Bound states of a tree with two attractive vertices and one lead

The wires are DF, GH of length 1; AB, BC, BD, BE, DG of length 2. A half-infinite lead starts at G. A continuous ψ has the energy ∫ψ′² + Σαψ(vertex)², with α = −1 at E; α = −1/2 at F; α = 0 at A and G; α = 1 at B, C and H; α = 2 at D. Count the levels λ = −κ² below the continuum, and bound them.

Bounds on λ and κ are rounded outwards (lower ones down, upper ones up), and for the supersolution κ coth κℓ is rounded down and κ/sinh κℓ up. Percentages come from the printed bounds, and are rounded up.

For given vertex values, named after the vertices, the least energy is approached with ψ linear on the wires and nearly constant on the leads:

A²/2 + 3B² + 3C²/2 + 4D² − E²/2 + F²/2 + 3G²/2 + 2H² − AB − BC − BD − BE − 2DF − DG − 2GH
= (1/2)(A − B)² + (3/2)(C − B/3)² − (1/2)(E + B)² + (17/6)(B − 3D/17)² + (1/2)(F − 2D)² + (65/34)(D − 17G/65)² + (89/65)(G − 65H/89)² + (113/89)H².

With one negative square, there is exactly one negative level.

Cutting every wire at its midpoint lowers all levels, and forcing ψ = 0 at a vertex's neighbours raises the lowest. Either way, each attractive vertex is left at the centre of a star, whose κ solves one equation.

vertex | cut star | pinned star
E | κ[tanh(κ)] = 1, κ ≤ 1.2 | κ[coth(2κ)] = 1, κ ≥ 0.957
F | κ[tanh(κ/2)] = 1/2, κ ≤ 1.044 | unbound: Σ1/ℓ = 1 ≥ 1/2

So −1.44 ≤ λ₁ ≤ −0.915.

For given vertex values, the least energy plus κ²∫ψ² is a quadratic form. Its matrix Q has the diagonal α + κ×(leads) + Σκ coth κℓ and the off-diagonals −κ/sinh κℓ. At κ = 0.98, (κ coth κℓ, κ/sinh κℓ) is (1.301, 0.857) for ℓ = 1; (1.019, 0.282) for ℓ = 2. Rounded down and applied to (1, 3, 1, 1, 50, 2, 1, 1), Q gives

A: 1.019×1 − 0.282×3 = 0.173
B: 5.076×3 − 0.282×(1 + 1 + 1 + 50) = 0.282
C: 2.019×1 − 0.282×3 = 1.173
D: 5.339×1 − 0.282×(3 + 1) − 0.857×2 = 2.497
E: 0.019×50 − 0.282×3 = 0.104
F: 0.801×2 − 0.857×1 = 0.745
G: 3.300×1 − 0.282×1 − 0.857×1 = 2.161
H: 2.301×1 − 0.857×1 = 1.444

Such a positive vector with no negative row (a supersolution) makes Q positive semidefinite, so λ₁ ≥ −0.9604. In general Q has one negative pivot for each level below −κ². Take the pivots from A to H.

At κ = 0.977 they are 1.02, 4.99, 2.00, 5.32, 0.00086, 0.654, 3.27, 2.08, and at 0.976 the negative one is E's −6.2×10⁻⁵, so −0.9546 ≤ λ₁ ≤ −0.9525.

Against that upper bound, κ² of the deepest cut star overstates the binding energy by at most 52%, and the supersolution, with κ set just above the numerical ground state's, overstates it by at most 0.83%.

With R the inverse of the zero-energy form's matrix, changing one α by −1/Rᵥᵥ makes that form singular, and a level passes through zero.

vertex | α | Rᵥᵥ | the count becomes
A | 0 | 268/113 | 2 for α < −113/268 ≈ −0.422
B | 1 | 42/113 | 2 for α < −71/42 ≈ −1.69
C | 1 | 80/113 | 2 for α < −33/80 ≈ −0.413
D | 2 | 68/113 | 2 for α < 23/68 ≈ 0.338
E | −1 | −184/113 | 0 for α ≥ −71/184 ≈ −0.386
F | −1/2 | 498/113 | 2 for α < −181/249 ≈ −0.727
G | 0 | 130/113 | 2 for α < −113/130 ≈ −0.869
H | 1 | 89/113 | 2 for α < −24/89 ≈ −0.270